A one-dimensional cluster A₂B₂ with contact forces

The real line holds two bosons A of mass 1 and two bosons B of mass 2. H = Σpᵢ²/2mᵢ + Σgᵢⱼδ(xᵢ − xⱼ) over six pairs (ħ = 1), where g(AA) = −2, g(AB) = −2 and g(BB) = −1. Is A₂B₂ stable, and where is the bottom E of its spectrum?

Decimal bounds, including those on the margin of stability, are rounded outwards (lower ones down, upper ones up). Percentages come from the printed bounds.

A pair of reduced mass μ has the cusp exp(−κ|x|), with κ = −μg: κ(AA) = 2 × 1/2 = 1, κ(AB) = 2 × 2/3 = 4/3 and κ(BB) = 1 × 1 = 1. So A₂ is bound at −½ × 1 × 2 = −1, AB is bound at −½ × 4/3 × 2 = −4/3 and B₂ is bound at −½ × 1 × 1 = −1/2.

Hall–Post: the internal kinetic energy is the sum of the pairs' relative ones with weights (mᵢ + mⱼ)/6, and each weight divides that pair's energy. That gives E ≥ −1/(1/3) − 4 × (4/3)/(1/2) − (1/2)/(2/3) = −173/12 ≥ −14.4167.

Barta: E is at least the least Hψ/ψ of any positive ψ. The product ψ of the six cusps cancels every δ, and decays in each gap at the rate a = Σκ of the pairs spanning it. With vᵢ = −∂ᵢ ln ψ/mᵢ, the four orderings up to reflection have
ordering | a | v | Hψ/ψ = −Σ½mv² | probability
AABB | 11/3, 16/3, 11/3 | −11/3, −5/3, 5/6, 11/6 | −121/18 − 25/18 − 25/36 − 121/36 = −73/6 | 7/23
ABAB | 11/3, 14/3, 11/3 | −11/3, −1/2, 1, 11/6 | −121/18 − 1/4 − 1/2 − 121/36 = −65/6 | 8/23
ABBA | 11/3, 14/3, 11/3 | −11/3, −1/2, 1/2, 11/3 | −121/18 − 1/4 − 1/4 − 121/18 = −251/18 | 4/23
BAAB | 11/3, 14/3, 11/3 | −11/6, −1, 1, 11/6 | −121/36 − 1/2 − 1/2 − 121/36 = −139/18 | 4/23
The least value, in ABBA, proves E ≥ −251/18 ≥ −13.9445. The probabilities go as 1/Πa, halved for ABBA and BAAB with no separate mirror image, and averaging gives E ≤ −517/46 ≤ −11.2391.

The v need not be a gradient. Squaring ∂ᵢ + mᵢvᵢ proves E ≥ −max Σ½mv² whenever the separation speeds of two neighbours, before and after their exchange, add up to at least −2g: 4 for AA, 4 for AB and 2 for BB. The optimum rounds to this, with v reversed and negated in mirror images.
ordering | v | Σ½mv²
AABB | −3.57, −1.57, 0.78, 1.78 | 11.3817
ABAB | −3.49, −0.77, 0.88, 2.08 | 11.39655
ABBA | −3.3, −0.5, 0.5, 3.3 | 11.39
BAAB | −2.28, −1, 1, 2.28 | 11.3968
In ABAB, for instance, AB has 2.72 + 1.28 = 4 with BAAB, BA has 1.65 + 2.35 = 4 with AABB and AB has 1.2 + 2.8 = 4 with ABBA. Hence E ≥ −11.3968.

For an upper bound, let the rate in a gap depend freely on the two groups that it separates: a = 3.5 for A–AB₂, 3.9 for B–A₂B, 5.2 for A₂–B₂ and 4.8 for AB–AB.
ordering | probability | v | Σ½mv² | contacts Σga
AABB | 0.3152 | −3.5, −1.7, 0.65, 1.95 | 11.80 | −7 − 10.4 − 3.9 = −21.3
ABAB | 0.3414 | −3.5, −0.65, 0.9, 1.95 | 10.76 | −7 − 9.6 − 7.8 = −24.4
ABBA | 0.1902 | −3.5, −0.65, 0.65, 3.5 | 13.10 | −7 − 4.8 − 7 = −18.8
BAAB | 0.1532 | −1.95, −0.9, 0.9, 1.95 | 8.415 | −7.8 − 9.6 − 7.8 = −25.2
The unrounded entries give E ≤ −11.3109, and sums of 3, 8 and 24 such functions, with identical particles told apart and then symmetrized, give −11.3284, −11.3388 and −11.3406 (1.1 s).

Against E ≤ −11.3406, relative gaps are 27% for Hall–Post, 23% for Barta and 0.44% for the unrounded v, whose bound is −11.3904 (10 ms). Uncertified, the optimum's multipliers (and the trial state) give probability 0.334 (0.340) to ABAB, 0.327 (0.320) to AABB and 0.210 (0.197) to ABBA, the trial state's three likeliest orderings, while ⟨δ⟩ is 1.88 (1.86) for AA, 2.12 (2.10) for AB and 2.07 (2.14) for BB.

The same bound on the fragments gives thresholds of at least −4.8890 for B + A₂B, at least −4.2163 for A + AB₂, −8/3 for AB + AB and −3/2 for A₂ + B₂. So A₂B₂ is stable, by at least 6.4516, or about 57% of |E|.